Entropy of the hard-core lattice gas on the triangular lattice

The infinite triangular lattice has a site at each integer (x,y). Bonds join sites that differ by (1,0), (0,1) or (1,−1). Each site holds n = 0 or 1 particles. The Boltzmann weight has a factor (1 − nᵢnⱼ) for each bond. Z sums these weights on a box of N sites with free boundaries. Bound p = lim (ln Z)/N, the entropy per site.

Bounds are rounded outwards (lower ones down, upper ones up). Gaps and percentages come from the printed numbers, unless stated otherwise.

Label sublattices by x − y mod 3, and give the states 0, 1 independent probabilities (1, 0) on sublattice 0 and sublattice 1; (1/2, 1/2) on sublattice 2, which breaks no exclusion. No state has an entropy above p, so p ≥ 0.2310.

Order the sites by y, then x, and write the weight as a product of one factor W per site, which depends on that site and on a few earlier ones, its shield. Summing over the last site turns its W into a number R(shield), and so on backwards, so each site multiplies Z by between min R and max R. Moving a positive factor from some sites in one W to their translates in another leaves p unchanged, and can make R more even. Site 0 is the origin, and its shield is the first k of 1, 2, … = (−1,0), (1,−1), (0,−1), (2,−1), (3,−1), (−2,0), (4,−1), (−3,0), (5,−1), (−4,0), (6,−1), (−5,0), (7,−1), (−6,0). States that break an exclusion within the shield cannot occur, and are left out.

With nothing moved, only the sites that interact with site 0 matter.
With the exclusion already obeyed on 1–3 and 2–3, W = (1 − n₀n₁)(1 − n₀n₂)(1 − n₀n₃), so R(000) = 2, and otherwise R = 1.
Hence 1 ≤ e^p ≤ 2, and 0.000 ≤ p ≤ 0.694.

At k = 3, move factors from 1 to 0; 2 to 0 and 3 to 0.
With the exclusion already obeyed on 1–3 and 2–3, W = (1 − n₀n₁)(1 − n₀n₂)(1 − n₀n₃) · (14/17)^(2n₀ − n₁ − n₂) · (11/16)^(n₀ − n₃), so R(000) = 1 + 0.466 = 1.466, R(001) = 1.455, R(010) = R(100) = 1.214, R(110) = 1.474.
Hence, rounding outwards, 1.214 ≤ e^p ≤ 1.475, and 0.193 ≤ p ≤ 0.389.

At k = 4, move factors from 1 to 0; 2 to 0; 4 to 0; 3 to 0 and 1,2 to 0,4.
With the exclusion already obeyed on 1–3, 2–3 and 2–4, W = (1 − n₀n₁)(1 − n₀n₂)(1 − n₀n₃) · (16/23)^(2n₀ − n₁ − n₃) · (19/26)^(n₀ − n₀n₄ + n₁n₂ − n₂) · (21/20)^(n₀ − n₄), so R(0000) = 1 + 0.371 = 1.371, R(0001) = 0.952 + 0.484 = 1.436, R(0010) = R(1000) = R(1100) = 1.438, R(0011) = R(1001) = 1.369, R(0100) = 1.368.
Hence, rounding outwards, 1.368 ≤ e^p ≤ 1.438, and 0.313 ≤ p ≤ 0.364.

Next, arbitrary moved factors are optimized for each side separately, the lower one by a local search. The upper bound is then the Markov entropy decomposition, which replaces the entropy per site by that of a site given its shield. Gaps are relative to Δ ≈ 0.333, the midpoint of the best bounds.
k | shield states | p ≥ | p ≤ | gap/Δ | time
3 | 5 | 0.322 | 0.383 | 18% | 0.08 s
4 | 8 | 0.322 | 0.340 | 5.4% | 0.07 s
5 | 13 | 0.322 | 0.340 | 5.4% | 0.08 s
6 | 21 | 0.3321 | 0.3356 | 1.1% | 0.09 s
8 | 55 | 0.33287 | 0.33344 | 0.17% | 0.1 s
10 | 144 | 0.33314 | 0.33329 | 0.045% | 0.1 s
12 | 377 | 0.333230 | 0.333269 | 0.012% | 0.2 s
14 | 987 | 0.3332372 | 0.3332456 | 0.0025% | 0.9 s

Adding (−2,0) at k = 6 divides the gap by 5.1, while adding (3,−1) at k = 5 doesn't change it to the digits shown. The Bethe approximation, 0.3519, lies 5.6% of Δ above the best upper bound. At k = 12, the upper bound is 0.694 with nothing moved, 0.3823 with one-site factors, 0.333902 with pairs, 0.333270 with triples and 0.333269 with four-site factors, as with all factors. Leaving one site that doesn't interact with site 0 out of the k = 12 shield raises the unrounded upper bound by these shares of Δ: (2,−1) 8.7%, (3,−1) 0.62%, (−2,0) 0.78%, (4,−1) 0.29%, (−3,0) 0.60%, (5,−1) 0.031%, (−4,0) 0.029%, (6,−1) under 0.001%, (−5,0) 0.0036%.

The local distribution that attains the k = 14 upper bound has, uncertified, ⟨nᵢ⟩ = 0.162, against 0.167 in the product state. With an added weight w^(nᵢ) for each site, w = 100/101 gives p ≤ 0.3316313 and w = 101/100 gives p ≤ 0.3348640. As p is convex in ln w, with slope ⟨nᵢ⟩, chords to p ≥ 0.3332372 prove 0.1613 ≤ ⟨nᵢ⟩ ≤ 0.1635, averaged over sites.